Using the spin of an open shell in a 2-RDM bound: the valence electrons of AsH⁺ at 2.40 Å

AsH⁺, with its nuclei 2.40 Å apart along z. We keep 5 electrons in 5 localized ROHF/def2-SVP orbitals of the doublet, and freeze the other 28. Filled in the mean field: 1 = s(As), 2 = σ(As–H). Half filled: 3 = px(As). Empty: 4 = py(As), 5 = σ*(As–H).

H = Σ h_pq E_pq + ½ Σ (pq|rs)(E_pq E_rs − δ_qr E_ps), where E_pq = a_p†a_q + b_p†b_q, and a and b annihilate up and down electrons. Our bounds are for this finite model, defined by these rounded integrals, with h_pq = h_qp, (pq|rs) = (qp|rs) = (rs|pq) and all others zero. All energies are in millihartree.
h11 = −2427, h22 = −1906, h33 = −1969, h44 = −1923, h55 = −1664, h12 = −113, h15 = −61, h25 = −192
(11|11) = 473, (11|22) = 311, (11|33) = 417, (11|44) = 400, (11|55) = 290, (22|22) = 393, (22|33) = 296, (22|44) = 288, (22|55) = 393, (33|33) = 416, (33|44) = 355, (33|55) = 273, (44|44) = 389, (44|55) = 267, (55|55) = 444
(12|12) = 40, (13|13) = 90, (14|14) = 83, (15|15) = 38, (23|23) = 15, (24|24) = 14, (25|25) = 138, (34|34) = 23, (35|35) = 12, (45|45) = 11
(11|12) = −13, (11|15) = −12, (11|25) = 98, (22|12) = 36, (22|15) = 34, (22|25) = −36, (33|12) = 6, (33|15) = 7, (33|25) = 77, (44|12) = 5, (44|15) = 6, (44|25) = 72, (55|12) = 20, (55|15) = 25, (55|25) = −95
(12|15) = 38, (12|25) = −2, (13|23) = 7, (13|35) = 8, (14|24) = 6, (14|45) = 7, (15|25) = −9, (23|35) = 12, (24|45) = 12

How cheaply can we narrow the window on the energy E of the lowest doublet, and how much comes from its spin alone? The variational 2-RDM (two-electron reduced density matrix) lower bound, or bootstrap, is a semidefinite program. Its unknowns are the one- and two-body moments (expectation values), and it minimizes ⟨H⟩ under conditions that the true state meets. The moments that it finds, the minimizer, need not be those of any state. They can be taken real, and averaged over spin rotations and the changes of orbitals' signs that leave H unchanged. For an open shell, averaging over rotations makes the program smaller but the bound weaker. We start with the sum rules ⟨N⟩ = 5, ⟨E_pq N⟩ = 5⟨E_pq⟩ and ⟨S²⟩ = ¾, and with ⟨O†O⟩ ≥ 0 for every O that removes two electrons (the P condition), adds two (Q) or moves one (G). Our plan from the start is to take the state with Sz = S in place of the average over rotations. In the first step we compare that with some cheap conditions, and then we set a target for the gap. At each later step we try further conditions, going on to larger ones, up to a limit, if none gains much. We shortlist them by their results, and from that list keep the cheapest that meets the target, or else the cheapest that gains at least half as much as the best.

For orbital 1, say, α1 = a1†a1, β1 = b1†b1, α1′ = 1 − α1, n1 = E11, m1 = 2 − n1, q1 = n1 − 1, S1 is its spin, and z1 and s1 project on zero and single occupation. A configuration lists the number of electrons in each orbital. The upper bound comes from a truncated configuration-interaction (CI) trial state, here CI in the configurations 22100, 20102, 21101, 02120, 11102, 12101, 00122 and 02102, at −7341.84. Its main configurations, with their weights rounded down, are 22100 86.4%, 20102 9.4%, 21101 2.7%, 02120 0.84%, 11102 0.33%, 12101 0.09%. We build several such states with the help of full CI, which is affordable here, and pick one with a small error. Full CI also guides the search, by showing how much is left to gain. Numbers are computed in floating point unless they are called proved. Proved bounds are rounded outwards. Unproved energies and gains can be off by 1 in their last digit, as we round them so that they add up. Working uses the printed numbers, an expectation value given without working uses the unrounded moments, and a 0 may be a small number rounded.

Step 1. P, Q and G give −7348.31, which leaves a gap of 6.47. We show a few of the moments, rounded, in units of 10⁻⁴. We mostly pick ones that differ a lot from the trial state's, or that a test below depends on.
moment | meaning | trial state | minimizer
n4 | electrons in py(As) | 187 | 2594
s3 | px(As) singly occupied | 10000 | 8266
m1n4 | holes in s(As) times electrons in py(As) | 374 | 670
q3n4 | excess electrons in px(As) times electrons in py(As) | 0 | −1864
S1·S3 | spin correlation of s(As) and px(As) | 5 | 94
S1·S4 | spin correlation of s(As) and py(As) | 0 | 36
E52 | an electron from σ(As–H) to σ*(As–H) | −663 | −845
Against the trial state, the minimizer changes the terms of H that move no electrons by +14.9. Among the others, it saves most on moving an electron from σ(As–H) to σ*(As–H) (−10.8), then a pair from s(As) to px(As) (−4.8).

In this step we search separately for inequalities that involve the total spin, and reserve up to two numbered tests for them, even if other kinds of test promise more. To find the other numbered tests, we scan thousands of simple inequalities and equations at the minimizer, and pick a few that it breaks, favouring short ones with a large estimated gain. For contrast, we sometimes add one that it meets.

(1) While s(As) holds one electron, the other orbitals have spin 0 or 1, to make ½ in all. Then S1·S = ½(S² + S1² − (S − S1)²) is ¾ or −¼. So S1·S ≤ ¾ s1.
⟨S1·S⟩ = ⟨¾ s1 + S1·S2 + S1·S3 + S1·S4 + S1·S5⟩ = ¾(79) + (−12) + 94 + 36 + (−9) ≈ 168
⟨¾ s1 − S1·S⟩ = ¾(79) − 168 ≈ −109, which is impossible. The trial state gives 26.9.

(2) X = α3 + β3 + α4 + β4 − α1′ − 1 takes integer values, so X(X − 1) ≥ 0.
⟨½X(X − 1)⟩ = ⟨1 + 2 α1′ − α3 − β3 − α4 − β4 − α1′α3 − α1′β3 − α1′α4 − α1′β4 + α3β3 + α3α4 + β3α4 + α3β4 + β3β4 + α4β4⟩ = 10000 + 2(227) − 4144 − 4144 − 1297 − 1297 − 83 − 145 − 156 − 179 + 11 + 244 + 122 + 122 + 244 + 122 = −126, which is impossible. The trial state gives 26.

(3) The spin of px(As) can couple to s(As) only while that holds one electron, and S1·S3 is −¾ in a singlet and ¼ in a triplet. So S1·S3 ≤ ¼ s1.
⟨¼ s1 − S1·S3⟩ = ¼(79) − 94 ≈ −74, which is impossible. The trial state gives 6.1.

Erdahl's T1 condition is ⟨O†O + OO†⟩ ≥ 0 for any sum O of products of three annihilators. The three-body terms cancel. T2 is like T1, but for products of a creator followed by two annihilators. T2′ extends T2 by letting each of its two squares add its own single annihilators, on any of the same orbitals, to O. Braces limit O to some orbitals. Three sets in braces give the orbitals for each of O's three factors. We can ask that a few orbitals have a positive reduced density matrix, with only the electron numbers and spins that the other orbitals can complete. Its higher moments are new unknowns, shared with any other condition on those orbitals.
A condition's cost is its number of Lagrange multipliers: one for an equation or inequality, and r(r + 1)/2 for each spin block with r rows, which makes 1000 for P, Q and G. Its least eigenvalue is that of its matrix at the current minimizer, in the moments' units, with a row for each distinct product of operators. Its gain is the rise in the bound when we add it and solve again. A density matrix has a row for each allowed state. Higher moments are chosen to make the least eigenvalue as large as possible, even where kept conditions share them.
Instead of averaging over rotations, we can take the member |ψ⟩ of the multiplet with Sz = S. Its up and down moments are then separate unknowns, the sum rules say that N↑ − 3, N↓ − 2 and S₊ = Σ a_p†b_p annihilate it, and each block has one change in Sz instead of one spin.
To search for good orbitals for a type of condition, we estimate the gains of many choices, solve with up to three of the most promising, and list the best. Other candidates may just take the orbitals of a numbered test. In all we solve with 14 conditions, and list 9.
condition | cost | least eigenvalue | gain
(3) alone | 1 | – | 0.42
(1) for every choice of orbitals | 5 | – | 0.52
density matrix of {1,3} | 15 | −37 | 0.51
T1 on {5}{1,2}{1,2,5} | 22 | −94 | 1.25
T2′ on {1}†{3}{1,2} | 58 | −96 | 0.46
T2′ on {1,3} | 81 | −89 | 0.34
density matrix of {1,3,4} | 103 | −9.3 | 1.36
T1 on {1,2,3,5} | 220 | −187 | 1.70
P, Q and G for Sz = S | 2795 | – | 4.02
Taking Sz = S gains most in this table, but we put a low cap on the others' cost. Adding all of T1 instead would gain 2.38 at a cost of 875. As planned, we take Sz = S from now on, and the gap falls to 2.45. We set a target of 0.7.

Step 2. The unit is now 10⁻⁵.
moment | meaning | trial state | minimizer
n4 | electrons in py(As) | 1872 | 11207
α3 − β3 | spin density of px(As) | 97183 | 88486
α4 − β4 | spin density of py(As) | 0 | 8559
E52 | an electron from σ(As–H) to σ*(As–H) | −6631 | −7381
E42E54 | electrons from σ(As–H) to py(As) and from py(As) to σ*(As–H) | 0 | −3602

(4) This tests the amplitude for moving an electron from σ(As–H) to σ*(As–H) with the T2 operators u = a5†b2b5, v = a4†b4b5 and w = a3†b3b5, writing (u,v) for ⟨u†v + vu†⟩.
(u,u) = ⟨β2α5′β5 + β2′α5β5′⟩ = ⟨β5 + β2′α5 − β2′β5 − α5β5⟩ = 11973 + 11391 − 11636 − 9871 = 1857
(v,v) = ⟨α4′β4β5 + α4β4′β5′⟩ = ⟨α4 − α4β4 − α4β5 + β4β5⟩ = 9883 − 1216 − 1190 + 392 = 7869
(w,w) = ⟨α3′β3β5 + α3β3′β5′⟩ = ⟨α3 − α3β3 − α3β5 + β3β5⟩ = 90759 − 12 − 11553 + 84 = 79278
(u,v) = ⟨−a5†b4†b2a4⟩ = 2066
(u,w) = ⟨−a5†b3†b2a3⟩ = 12853
(v,w) = ⟨−a3†b4†b3a4⟩ = 411
For O = 14u − 3v − 2w, (O,O) = 196(1857) + 9(7869) + 4(79278) − 84(2066) − 56(12853) + 12(411) = −136475, which is impossible. The trial state gives 18832.

(5) The spin of s(As) can't pair fully with σ(As–H) and σ*(As–H) at once. They have spin j ≤ 1, and its product with a spin ½ is at least −(j + 1)/2. So S1·(S2 + S5) ≥ −s1.
⟨s1 + S1·S2 + S1·S5⟩ = 547 + (−407) + (−104) = 36, so it holds. The trial state gives 118.

(6) In a doublet, the spins of σ(As–H) and σ*(As–H) are correlated equally along every axis, since 3 S2z S5z − S2·S5 has spin 2, which can't couple ½ to ½.
⟨3 S2z S5z − S2·S5⟩ = ⟨−½ α2′α5 + ½ β2′α5 + ½ α2′β5 + a2†b5†b2a5 − ½ β2′β5⟩ = −½(10069) + ½(11391) + ½(10013) + (−327) − ½(11636) = −477.5, which is impossible.

Spin-resolved P, Q and G count only the part of O|ψ⟩ whose spin equals its Sz = M ≥ 0. With O′ = [S₊, O] and O″ = [S₊, O′], its squared norm is ⟨O†O⟩ − ⟨O′†O′⟩/(2M + 2) + ⟨O″†O″⟩/(2(2M + 2)(2M + 3)). The quadrupole sum rules say that all two-body operators of spin 2 have zero expectation in a doublet.
We solve with 14 conditions, and list 10.
condition | cost | least eigenvalue | gain
(4) with any coefficients | 6 | −677 | 0.36
T1 on {3,4} | 6 | −273 | 0.02
density matrix of {3,5} | 26 | – | 0.03
T1 on {1}{4}{2,5} | 48 | −794 | 0.43
quadrupole sum rules | 55 | – | 0.55
(4) for every choice of orbitals | 120 | – | 0.38
T2 on {1}†{1,5}{2,5} | 122 | −437 | 0.53
spin-resolved P | 380 | −239 | 0.18
spin-resolved Q | 380 | −357 | 0.06
spin-resolved G | 1600 | −1963 | 0.90
We keep the quadrupole sum rules, and the gap falls to 1.90.

Step 3. The unit is now 10⁻⁴.
moment | meaning | trial state | minimizer
n4 | electrons in py(As) | 187 | 840
z1 | s(As) empty | 98 | 122
α3 − β3 | spin density of px(As) | 9718 | 9139
α4 − β4 | spin density of py(As) | 0 | 563
E52 | an electron from σ(As–H) to σ*(As–H) | −663 | −718

(7) X = β1′ + β2′ − α1′ takes integer values, so X(X − 1) ≥ 0.
⟨½X(X − 1)⟩ = ⟨α1′ − α1′β1′ − α1′β2′ + β1′β2′⟩ = 141 − 122 − 94 + 56 = −19, which is impossible. The trial state gives 3.8. Mixing in 19/22.8 ≈ 83% of the trial state would repair it, so alone it can close at most that much of the gap.

(8) This tests the amplitude for moving a pair from σ(As–H) to σ*(As–H) with the T2 operators u = a1†b1b2, v = a1†b2b5, w = a2†b1b5 and x = a5†b1b2.
(u,u) = ⟨α1′β1β2 + α1β1′β2′⟩ = ⟨α1′ − α1′β1′ − α1′β2′ + β1′β2′⟩ = −18, which is already impossible
(v,v) = ⟨α1′β2β5 + α1β2′β5′⟩ = ⟨β2′ − α1′β2′ + α1′β5 − β2′β5⟩ = 191
(w,w) = ⟨β1α2′β5 + β1′α2β5′⟩ = ⟨β1′ − β1′α2′ − β1′β5 + α2′β5⟩ = 1005
(x,x) = ⟨β1β2α5′ + β1′β2′α5⟩ = ⟨1 − β1′ − β2′ − α5 + β1′β2′ + β1′α5 + β2′α5⟩ = 8635
(u,v) = ⟨−b5†b1α1′ + b5†b1β2′⟩ = 59
(u,w) = ⟨−a1†b5†b2a2⟩ = −31
(u,x) = ⟨−a5†a1 + a5†a1β1′ + a5†a1β2′⟩ = −159
(v,w) = ⟨−a2†b2†b1a1⟩ = −140
(v,x) = ⟨a5†b5†b1a1⟩ = −306
(w,x) = ⟨−a5†b5†b2a2⟩ = 2830
For O = 11u − 3v − 3w + x, (O,O) = 121(−18) + 9(191) + 9(1005) + 8635 − 66(59) − 66(−31) + 22(−159) + 18(−140) − 6(−306) − 6(2830) = −5789, which is impossible. The trial state gives 1674. So alone it can close at most 5789/7463 ≈ 78% of the gap.

We solve with 13 conditions, and list 11.
condition | cost | least eigenvalue | gain
(7) alone | 1 | – | 0.02
(8) alone | 1 | – | 0.20
(8) with any coefficients | 10 | −42 | 0.21
density matrix of {1,2} | 26 | – | 0.04
T2 on {1}†{2}{1,5} | 48 | −36 | 0.40
T1 on {1,2,5} | 92 | −50 | 0.32
T1 on {2,4,5} | 92 | −26 | 0.14
T2 on {1,2} | 116 | −21 | 0.03
spin-resolved P | 380 | −15 | 0.13
spin-resolved Q | 380 | −24 | 0.08
spin-resolved G | 1600 | −48 | 0.49
We keep T2 on {1}†{2}{1,5}, and the gap falls to 1.50.

Step 4.
moment | meaning | trial state | minimizer
n4 | electrons in py(As) | 187 | 669
α3 − β3 | spin density of px(As) | 9718 | 9296
α4 − β4 | spin density of py(As) | 0 | 413
E21 | an electron from s(As) to σ(As–H) | 301 | 348
E52 | an electron from σ(As–H) to σ*(As–H) | −663 | −707
Against the trial state, the minimizer changes the terms of H that move no electrons by +2.85. Among the others, it saves most on moving an electron from σ(As–H) to σ*(As–H) (−1.87), then a pair from σ(As–H) to py(As) (−1.08), then an electron from s(As) to σ(As–H) (−0.96).

(9) This tests the amplitude for moving an electron from s(As) to σ(As–H) with the T2 operators u = b1†a1b5, v = b1†a2b5, w = b2†a1b5 and x = b1†a2b2.
(u,u) = ⟨α1β1′β5 + α1′β1β5′⟩ = ⟨α1′ − α1′β1′ − α1′β5 + β1′β5⟩ = 38
(v,v) = ⟨β1′α2β5 + β1α2′β5′⟩ = ⟨α2′ − β1′α2′ + β1′β5 − α2′β5⟩ = 52
(w,w) = ⟨α1β2′β5 + α1′β2β5′⟩ = ⟨α1′ − α1′β2′ − α1′β5 + β2′β5⟩ = 1162
(x,x) = ⟨β1′α2β2 + β1α2′β2′⟩ = ⟨β1′ − β1′α2′ − β1′β2′ + α2′β2′⟩ = 1013
(u,v) = ⟨−a2†a1 + a2†a1β1′ + a2†a1β5⟩ = −35
(u,w) = ⟨b2†b1α1′ − b2†b1β5⟩ = −159
(u,x) = ⟨a1†b5†b2a2⟩ = 36
(v,w) = ⟨−a2†b2†b1a1⟩ = −132
(v,x) = ⟨b5†b2β1′ − b5†b2α2′⟩ = 68
(w,x) = 0
For O = 9u + 7v + 2w − x, (O,O) = 81(38) + 49(52) + 4(1162) + 1013 + 126(−35) + 36(−159) − 18(36) + 28(−132) − 14(68) − 4(0) = −4143, which is impossible. The trial state gives 964.

We solve with 19 conditions, and list 12. From a long list like this one we also drop some at random, but never the best of all.
condition | cost | least eigenvalue | gain
(9) with any coefficients | 10 | −31 | 0.09
density matrix of {2,5} | 26 | – | 0.07
T1 on {4}{5}{1,2} | 48 | −26 | 0.04
(9) for every choice of orbitals | 60 | – | 0.08
T1 on {1,2,5} | 92 | −25 | 0.18
T2 on {1}†{1,5}{2,5} | 122 | −12 | 0.17
T2′ on {1}†{1,5}{2,5} | 284 | −13 | 0.18
spin-resolved Q | 380 | −22 | 0.06
spin-resolved P | 380 | −11 | 0.10
T1 on {1,2}{1,2,5}{2,4,5} | 440 | −39 | 0.47
T2 on {1,2}†{1,5}{2,5} | 462 | −39 | 0.43
spin-resolved G | 1600 | −49 | 0.26
We keep T1 on {1,2}{1,2,5}{2,4,5}, and the gap falls to 1.03.

Step 5. The unit is now 10⁻⁵.
moment | meaning | trial state | minimizer
s3 | px(As) singly occupied | 100000 | 96341
α3 − β3 | spin density of px(As) | 97183 | 92758
α4 − β4 | spin density of py(As) | 0 | 3950
E52 | an electron from σ(As–H) to σ*(As–H) | −6631 | −6921
E42² | a pair from σ(As–H) to py(As) | −123 | −9474

(10) This tests the amplitude for moving a pair from σ(As–H) to py(As) with the T2 operators u = a2†b1b4, v = a5†b1b4, w = a4†b1b5 and x = a4†b1b2.
(u,u) = ⟨β1α2′β4 + β1′α2β4′⟩ = ⟨β1′ − β1′α2′ − β1′β4 + α2′β4⟩ = 226
(v,v) = ⟨β1β4α5′ + β1′β4′α5⟩ = ⟨β4 − β1′β4 + β1′α5 − β4α5⟩ = 429
(w,w) = ⟨β1α4′β5 + β1′α4β5′⟩ = ⟨β5 + β1′α4 − β1′β5 − α4β5⟩ = 11469
(x,x) = ⟨β1β2α4′ + β1′β2′α4⟩ = ⟨1 − β1′ − β2′ − α4 + β1′β2′ + β1′α4 + β2′α4⟩ = 82995
(u,v) = ⟨a5†a2β1′ − a5†a2β4⟩ = 187
(u,w) = ⟨−a4†b4†b5a2⟩ = −605
(u,x) = ⟨−a4†b4†b2a2⟩ = 4737
(v,w) = ⟨−a5†b5†b4a4⟩ = −1827
(v,x) = ⟨−a4†b4†b2a5⟩ = 62
(w,x) = ⟨b5†b2 − b5†b2β1′ − b5†b2α4⟩ = −11089
For O = 17u − 12v − 2w − x, (O,O) = 289(226) + 144(429) + 4(11469) + 82995 − 408(187) − 68(−605) − 34(4737) + 48(−1827) + 24(62) + 4(−11089) = −70817, which is impossible. The trial state gives 101761. So alone it can close at most 70817/172578 ≈ 41% of the gap.

(11) O = 13 b1†a4† + 2 b2†a4† leads to M = ½, and has O′ = 13 a1†a4† + 2 a2†a4† and O″ = 0.
⟨O†O⟩ = ⟨169 β1′ + 4 β2′ − 169 β1′α4 − 4 β2′α4 − 52 b2†b1 + 52 b2†b1α4⟩ = 169(1349) + 4(13164) − 169(1096) − 4(1249) − 52(2054) + 52(330) = 769
⟨O′†O′⟩ = ⟨169 α1′ + 4 α2′ − 169 α1′α4 − 4 α2′α4 − 52 a2†a1 + 52 a2†a1α4⟩ = 169(1260) + 4(10218) − 169(1072) − 4(1002) − 52(1378) + 52(341) = 14712
So the part with that spin has a squared norm proportional to 3⟨O†O⟩ − ⟨O′†O′⟩ = 3(769) − 14712 = −12405, which is impossible. The trial state gives 12359. So alone it can close at most 12405/24764 ≈ 50% of the gap.

We solve with 12 conditions, and list 10.
condition | cost | least eigenvalue | gain
(11) alone | 1 | – | 0.01
(10) alone | 1 | – | 0.04
T1 on {2,4,5} | 92 | −240 | 0.08
T1 on {1}{1,3}{2,3,5} | 116 | −181 | 0.03
T2 on {1,2} | 116 | −18 | 0.00
spin-resolved P | 380 | −57 | 0.04
spin-resolved Q | 380 | −74 | 0.05
T2 on {1,2}†{1,5}{2,5} | 462 | −144 | 0.21
density matrices of {1,2,4}, {1,2,5} and {2,4,5} | 615 | – | 0.60
spin-resolved G | 1600 | −232 | 0.17
We keep the density matrices of {1,2,4}, {1,2,5} and {2,4,5}, and the gap falls to 0.43.

That meets the target. All three spin-resolved conditions and the quadrupole sum rules, in place of our additions, would leave 1.37. Leaving out each addition in turn would lose 0.03, 0.00, 0.00 and 0.60. So T1 on {1,2}{1,2,5}{2,4,5}, the costliest that the target can spare, could now be dropped, which would save 440 and leave a gap of 0.43. For comparison, P, Q and G for Sz = S would leave 0.85 with all of T1 at a cost of 2660, or 0.39 with all of T2′ at a cost of 36960.

For the conditions that we kept, the Lagrange multipliers write H as a constant plus terms with nonnegative expectation values (a sum-of-squares certificate, too long to print). Rounding them and the trial state, checking in exact arithmetic and rounding the result outwards proves −7342.27 ≤ E ≤ −7341.83.
Evaluating the certificate in the trial state shows where the remaining gap is, rounded so as to add up: 0.05 in P, 0.21 in Q, 0.04 in G and 0.13 in the density matrices of {1,2,4}, {1,2,5} and {2,4,5}. The other conditions have under 0.01 each. Full CI gives −7342.22, so 0.38 of the gap is the trial state's own error.